Is the ground state in a magnetic field rotationally symmetric?

(a) A particle in the plane has H = −∇² − BL + B²r²/4 + v, with L its angular momentum, B = 3 and v = r⁶/2 − r². Let E(m) be its lowest energy with L = m. Without a field the ground state has m = 0. Prove or refute that it still has.
(b) As in (a), with v = r⁶ − r².
(c) As in (a), with v = 4r⁶ − r².

Bounds are rounded outwards (lower ones down, upper ones up). Differences and percentages come from the rounded numbers as printed.

(a) For ψ = rᵐe^(imθ)f(r) with m ≥ 0, f is a radial function in 2m + 2 dimensions with V = v + B²r²/4 − mB, and E(−m) = E(m) + 2mB.

For m = 0, V = r⁶/2 + 5r²/4. The state ψ = e^(−ar²/2) has ⟨rⁿ⁺²⟩/⟨rⁿ⟩ = (n + 2)/(2a), and kinetic energy a. So ⟨H⟩ = a + 3/a³ + 5/(4a), which has a minimum near a = 1.92, and a = 2 gives E(0) ≤ 2 + 3/8 + 5/8 = 3.

For m = 1, V = r⁶/2 + 5r²/4 − 3. For real W(r), integrating ‖f′ + Wf‖² by parts gives H = A†A + U, with A = d/dr + W and U = V + div W − W², where div W = W′ + 3W/r (it is enough to treat f that vanish near r = 0). As A†A ≥ 0, E(1) ≥ inf U, and a number lies under U if the difference can be written with no negative term. With W = br² + a, U = r⁶/2 − b²r⁴ + (5/4 − 2ab)r² + 5br − a² − 3 + 3a/r, and inf U is largest near a = 0.621 and b = 1.33. For W = 27r²/20 + 3/5,
  div W = 27r/4 + 9/(5r) and W² = 729r⁴/400 + 81r²/50 + 9/25
  U = r⁶/2 − 729r⁴/400 − 37r²/100 + 27r/4 − 84/25 + 9/(5r)
  r(U − 33/10) = r⁷/2 − 729r⁵/400 − 37r³/100 + 27r²/4 − 333r/50 + 9/5 = (r − 4/3)²[(r − 3/5)²(r³/2 + 29r²/15 + 3581r/1200 + 2987/1080) + 769r/45000 + 101/6000] + 251r³/6480 + 37r²/3888 ≥ 0
so E(1) ≥ 33/10 = 3.3.

With the same W, each further unit of m adds 2W/r − B = 27r/10 − 3 + 6/(5r) to U, and 27r²/10 − 3r + 6/5 = (27/10)(r − 2/3)² + 3r/5 ≥ 0. So the bound holds for every m ≥ 1, and the claim is true here.

Uncertified, the levels for m = 0 to 2 are 2.933, 3.537 and 4.733. The proved E(1) − E(0) ≥ 3.3 − 3 = 0.3 is 50% of the numerical difference.

(b) For m = 0, V = r⁶ + 5r²/4. The state ψ = e^(−ar²/2) has ⟨rⁿ⁺²⟩/⟨rⁿ⟩ = (n + 2)/(2a), and kinetic energy a. So ⟨H⟩ = a + 6/a³ + 5/(4a), which has a minimum near a = 2.22, and a = 2 gives E(0) ≤ 2 + 3/4 + 5/8 = 27/8 < 3.38.

For m = 1, V = r⁶ + 5r²/4 − 3. With W = br² + a, U = r⁶ − b²r⁴ + (5/4 − 2ab)r² + 5br − a² − 3 + 3a/r, and inf U is largest near a = 0.616 and b = 1.69. For W = 7r²/4 + 9/16,
  div W = 35r/4 + 27/(16r) and W² = 49r⁴/16 + 63r²/32 + 81/256
  U = r⁶ − 49r⁴/16 − 23r²/32 + 35r/4 − 849/256 + 27/(16r)
  r(U − 259/64) = r⁷ − 49r⁵/16 − 23r³/32 + 35r²/4 − 1885r/256 + 27/16 = (r − 1/2)²[(r − 5/4)²(r³ + 7r²/2 + 39r/8 + 133/32) + 9r/128 + 99/512] + 1/64 ≥ 0
so E(1) ≥ 259/64 > 4.04.

With the same W, each further unit of m adds 2W/r − B = 7r/2 − 3 + 9/(8r) to U, and 7r²/2 − 3r + 9/8 = 2(r − 3/4)² + 3r²/2 ≥ 0. So the bound holds for every m ≥ 1, and the claim is true here.

Uncertified, the levels for m = 0 to 2 are 3.244, 4.356 and 6.209. The proved E(1) − E(0) ≥ 4.04 − 3.38 = 0.66 is 59% of the numerical difference.

(c) For m = 0, V = 4r⁶ + 5r²/4. The state ψ = e^(−ar²/2) has ⟨rⁿ⁺²⟩/⟨rⁿ⟩ = (n + 2)/(2a), and kinetic energy a. So ⟨H⟩ = a + 24/a³ + 5/(4a), which has a minimum near a = 3.02, and a = 3 gives E(0) ≤ 3 + 8/9 + 5/12 = 155/36 < 4.31.

For m = 1, V = 4r⁶ + 5r²/4 − 3. With W = ar, U = 4r⁶ + (5/4 − a²)r² + 4a − 3, and inf U is largest near a = 2.75. For W = 3r,
  div W = 12 and W² = 9r²
  U = 4r⁶ − 31r²/4 + 9
  U − 29/6 = 4r⁶ − 31r²/4 + 25/6 = 4r²(r² − 3/4)² + 6(r² − 5/6)² ≥ 0
so E(1) ≥ 29/6 > 4.83.

With the same W, each further unit of m adds 2W/r − B = 3 to U. So the bound holds for every m ≥ 1, and the claim is true here.

Uncertified, the levels for m = 0 to 2 are 4.150, 6.668 and 10.298. The proved E(1) − E(0) ≥ 4.83 − 4.31 = 0.52 is 21% of the numerical difference.